A Landau-level droplet of nine bosons at L = 38 with V₀ and V₂ repulsion: bounds from smaller clusters

Nine bosons in the plane are restricted to one Landau level, with orbitals of angular momentum 0, 1, 2, … and total angular momentum L = 38, which leaves 10,156 states. A pair of relative angular momentum m (even) has the energy V_m = 1 at m = 0, 0.25 at m = 2 and 0 beyond. Bound the least interaction energy E.

Bounds are rounded outwards (lower ones down, upper ones up), the certificate's constant down, and the first term of each S(x) up. Gaps come from the printed numbers.

The energy is Σ V_m n_m, where n_m ≥ 0 is the mean number of pairs with that m, so conditions on the n_m bound it from below. The m of the 36 pairs sum to 9/2 times the part of L that isn't in the centre of mass, so Σ m n_m ≤ 9·38/2 = 171, a mean m ≤ 19/4. That allows n₄ = 36, so it gives only E ≥ 0.

The guiding-centre structure factor at wave number √x is a mean square. Averaged over directions, that says S(x) = 4.5 exp(x/2) + Σ n_m L_m(x) ≥ 0, with Laguerre's L_m. With the first term rounded up, that optimum has S(0.8) ≈ 6.72 + 36·(−0.604) ≈ −15.0. Imposing it at 19 points up to x = 5 gives 5.30, at n₀ ≈ 1.79, n₂ ≈ 14.07, n₄ ≈ 9.75 and n₁₀ ≈ 10.38 (rounded afterwards). The rounded certificate is V_m ≥ 0.5099 − 0.0567 m + 0.476 L_m(0.8) + 0.0134 L_m(2) for m = 0, 2, …, 38, so E ≥ 36·0.5099 − 0.0567·171 − 0.476·6.72 − 0.0134·12.24 ≥ 5.29. The unrounded certificate, which isn't printed, proves the stronger 5.30.

Clusters give another bound. Let e_k(M) be the least energy of k particles with angular momentum M. Any k of the nine have the same energy per pair as the whole, and a mean internal M ≤ 38(k − 1)/8, so the lower convex hull of e_k over all M ≤ 38 bounds that energy. Only M near the mean are listed, but the hull also takes in the others, bounded by diagonalization or by the hull for k − 1.
k = 3, mean M ≤ 19/2: for M = 5 to 14, e₃ ≥ 1.0312, 0.4367, 0.4367, 0.4367, 0.104, 0.104, 0.104, 0, 0, 0. The hull rests on M = 9 and 12, so E ≥ (36/3)·[(5/6)·0.104 + (1/6)·0] ≥ 1.04.
k = 4, mean M ≤ 57/4: for M = 10 to 19, e₄ ≥ 1.3374, 1.2093, 0.6725, 0.6725, 0.6315, 0.5644, 0.2847, 0.2847, 0.2756, 0.2756. The hull rests on M = 12 and 16, so E ≥ (36/6)·[(7/16)·0.6725 + (9/16)·0.2847] ≥ 2.72.
k = 5, mean M ≤ 19: for M = 14 to 24, e₅ ≥ 2.1736, 1.7794, 1.6913, 1.6519, 1.5082, 1.4461, 0.9309, 0.9309, 0.883, 0.8146, 0.6704. The hull rests on M = 15 and 20, so E ≥ (36/10)·[(1/5)·1.7794 + (4/5)·0.9309] ≥ 3.96.

From above, the best single configuration, in the orbitals 0² 2¹ 6⁶ (exponents are occupations), has n₀, n₂, …, n₁₄ ≈ 7.07, 9.22, 9.04, 2.59, 2.85, 1.85, 3.38, 0 and, from all its unrounded n_m, E ≤ 9.38. Diagonalization gives 3.94, 10.43, 8.75, 4.06, 3.25, 2.56, 1.86, 0.87 and E ≤ 6.56.
bound | largest matrix | E ≥ | gap/6.56 | time
pairs | 1 | 0.00 | 100% | –
pairs and S(x) | 1 | 5.30 | 19% | 10 ms
k = 3 | 24 | 1.04 | 84% | 9 ms
k = 4 | 94 | 2.72 | 59% | 20 ms
k = 5 | 540 | 3.96 | 40% | 0.2 s

For L = 35 to 40, the best of these methods, rerun at each L, put E in [6.10, 7.21], [5.82, 7.01], [5.56, 6.72], [5.30, 6.56], [5.06, 6.29], [4.83, 6.15].